Temple's inequality for a hindered plane rotor

(a) A plane rotor has H = −d²/dθ² + V with V = cos 2θ + (1/4) cos 4θ, on 2π-periodic functions and in units of its rotational constant. E₀ is its lowest energy among states odd in θ. Enclose E₀ from the mean and variance of H in simple states, with a proved bound on the next level.
(b) As in (a), with V = cos 2θ + cos 4θ.
(c) As in (a), with V = cos 2θ + 2 cos 4θ.

Bounds are rounded outwards (lower ones down, upper ones up), and energy variances are rounded up. Gaps and percentages come from the rounded numbers as printed.

(a) Writing ψ = f(θ) sin θ turns H into −∇² + V on f, where ∇²f = f″ + 2f′ cot θ, with weight sin²θ, and V gains the constant 1. With c = cos θ ∈ [−1, 1] and the constant 1 included, V = 2c⁴ + 1/4.

Let E₁ be the next level in this sector. Without V, level n is n(n + 2). Since
  V − 1/4 = 2c⁴ ≥ 0
min–max gives E₁ ≥ 3 + 1/4.

If E₁ ≥ ρ, then (H − E₀)(H − ρ) ≥ 0, so a state of mean energy η < ρ and variance σ² gives Temple's bounds η − σ²/(ρ − η) ≤ E₀ ≤ η. Take ρ = 13/4.

For f = 1 − c²/6, Hf = −c⁶/3 + 2c⁴ − 11c²/8 + 7/12. Averaging over the normalized measure, ⟨cⁿ⁺²⟩/⟨cⁿ⟩ = (n + 1)/(n + 4) and odd moments vanish, so ⟨c²⟩ = 1/4, ⟨c⁴⟩ = 1/8, ⟨c⁶⟩ = 5/64, ⟨c⁸⟩ = 7/128, ⟨c¹⁰⟩ = 21/512 and ⟨c¹²⟩ = 33/1024. Then
  ‖f‖² = ⟨c⁴/36 − c²/3 + 1⟩ = 1/288 − 1/12 + 1 = 265/288
  (f, Hf) = ⟨c⁸/18 − 2c⁶/3 + 107c⁴/48 − 53c²/36 + 7/12⟩ = 7/2304 − 5/96 + 107/384 − 53/144 + 7/12 = 1025/2304
  ‖Hf‖² = ⟨c¹²/9 − 4c¹⁰/3 + 59c⁸/12 − 53c⁶/9 + 811c⁴/192 − 77c²/48 + 49/144⟩ = 11/3072 − 7/128 + 413/1536 − 265/576 + 811/1536 − 77/192 + 49/144 = 691/3072
so η = (1025/2304)/(265/288) = 205/424 and σ² = (691/3072)/(265/288) − (205/424)² < 0.0107. Thus E₀ ≥ 205/424 − 0.0107/(13/4 − 205/424) > 0.4796.

So 0.4796 ≤ E₀ ≤ 0.4835, a gap of 0.32% of the height above the bottom of the well (1.23). Numerically (uncertified) E₀ ≈ 0.48305. On the same scale the lower bound misses it by 0.28%, and the upper by 0.037%. With the numerical E₁ ≈ 3.854 for ρ, this state would give about 0.48032 (uncertified).

(b) With c = cos θ ∈ [−1, 1] and the constant 1 included, V = 8c⁴ − 6c² + 1.

Without V, level n is n(n + 2). Since
  V + 1/8 = 8c⁴ − 6c² + 9/8 = 8(c² − 3/8)² ≥ 0
min–max gives E₁ ≥ 3 − 1/8 = 23/8.

Take ρ = 23/8.

For f = 1, (H − 1)f = 8c⁴ − 6c². Averaging over the normalized measure, ⟨cⁿ⁺²⟩/⟨cⁿ⟩ = (n + 1)/(n + 4) and odd moments vanish, so ⟨c²⟩ = 1/4, ⟨c⁴⟩ = 1/8, ⟨c⁶⟩ = 5/64 and ⟨c⁸⟩ = 7/128. Then
  (f, (H − 1)f) = ⟨8c⁴ − 6c²⟩ = 1 − 3/2 = −1/2
  ‖(H − 1)f‖² = ⟨64c⁸ − 96c⁶ + 36c⁴⟩ = 7/2 − 15/2 + 9/2 = 1/2
so η = 1 − 1/2 = 1/2 and σ² = 1/2 − (1/2)² = 1/4. Thus E₀ ≥ 1/2 − (1/4)/(23/8 − 1/2) = 15/38 > 0.394736.

For f = 1 + c²/4 − c⁴/3, Hf = −8c⁸/3 + 4c⁶ − 11c⁴/6 + c²/4 + 1/2. With ⟨c¹⁰⟩ = 21/512, ⟨c¹²⟩ = 33/1024, ⟨c¹⁴⟩ = 429/16384 and ⟨c¹⁶⟩ = 715/32768 as well,
  ‖f‖² = ⟨c⁸/9 − c⁶/6 − 29c⁴/48 + c²/2 + 1⟩ = 7/1152 − 5/384 − 29/384 + 1/8 + 1 = 1201/1152
  (f, Hf) = ⟨8c¹²/9 − 2c¹⁰ − 19c⁸/18 + 83c⁶/24 − 31c⁴/16 + 3c²/8 + 1/2⟩ = 11/384 − 21/256 − 133/2304 + 415/1536 − 31/128 + 3/32 + 1/2 = 2353/4608
  ‖Hf‖² = ⟨64c¹⁶/9 − 64c¹⁴/3 + 232c¹²/9 − 16c¹⁰ + 97c⁸/36 + 37c⁶/12 − 85c⁴/48 + c²/4 + 1/4⟩ = 715/4608 − 143/256 + 319/384 − 21/32 + 679/4608 + 185/768 − 85/384 + 1/16 + 1/4 = 577/2304
so η = (2353/4608)/(1201/1152) = 2353/4804 and σ² = (577/2304)/(1201/1152) − (2353/4804)² < 0.000313. Thus E₀ ≥ 2353/4804 − 0.000313/(23/8 − 2353/4804) > 0.489668.

So 0.489668 ≤ E₀ ≤ 0.489801, a gap of 0.0083% of the height above the bottom of the well (1.61). Numerically (uncertified) E₀ ≈ 0.4897848. On the same scale the lower bounds 0.394736 and 0.489668 miss it by 5.9% and 0.0073%, and the upper bounds 0.500000 and 0.489801 by 0.63% and 0.0010%. With the numerical E₁ ≈ 3.473 for ρ, the last state would give about 0.4896952 (uncertified).

(c) With c = cos θ ∈ [−1, 1] and the constant 1 included, V = 16c⁴ − 14c² + 2.

Without V, level n is n(n + 2). Since
  V + 17/16 = 16c⁴ − 14c² + 49/16 = 16(c² − 7/16)² ≥ 0
min–max gives E₁ ≥ 3 − 17/16 = 31/16.

Take ρ = 31/16.

For f = 1, (H − 2)f = 16c⁴ − 14c². Averaging over the normalized measure, ⟨cⁿ⁺²⟩/⟨cⁿ⟩ = (n + 1)/(n + 4) and odd moments vanish, so ⟨c²⟩ = 1/4, ⟨c⁴⟩ = 1/8, ⟨c⁶⟩ = 5/64 and ⟨c⁸⟩ = 7/128. Then
  (f, (H − 2)f) = ⟨16c⁴ − 14c²⟩ = 2 − 7/2 = −3/2
  ‖(H − 2)f‖² = ⟨256c⁸ − 448c⁶ + 196c⁴⟩ = 14 − 35 + 49/2 = 7/2
so η = 2 − 3/2 = 1/2 and σ² = 7/2 − (3/2)² = 5/4. Thus E₀ ≥ 1/2 − (5/4)/(31/16 − 1/2) = −17/46 > −0.37.

So −0.37 ≤ E₀ ≤ 0.50, a gap of 35% of the height above the bottom of the well (2.49). Numerically (uncertified) E₀ ≈ 0.428. On the same scale the lower bound misses it by 32%, and the upper by 2.9%. With the numerical E₁ ≈ 2.952 for ρ, this state would give about −0.010 (uncertified).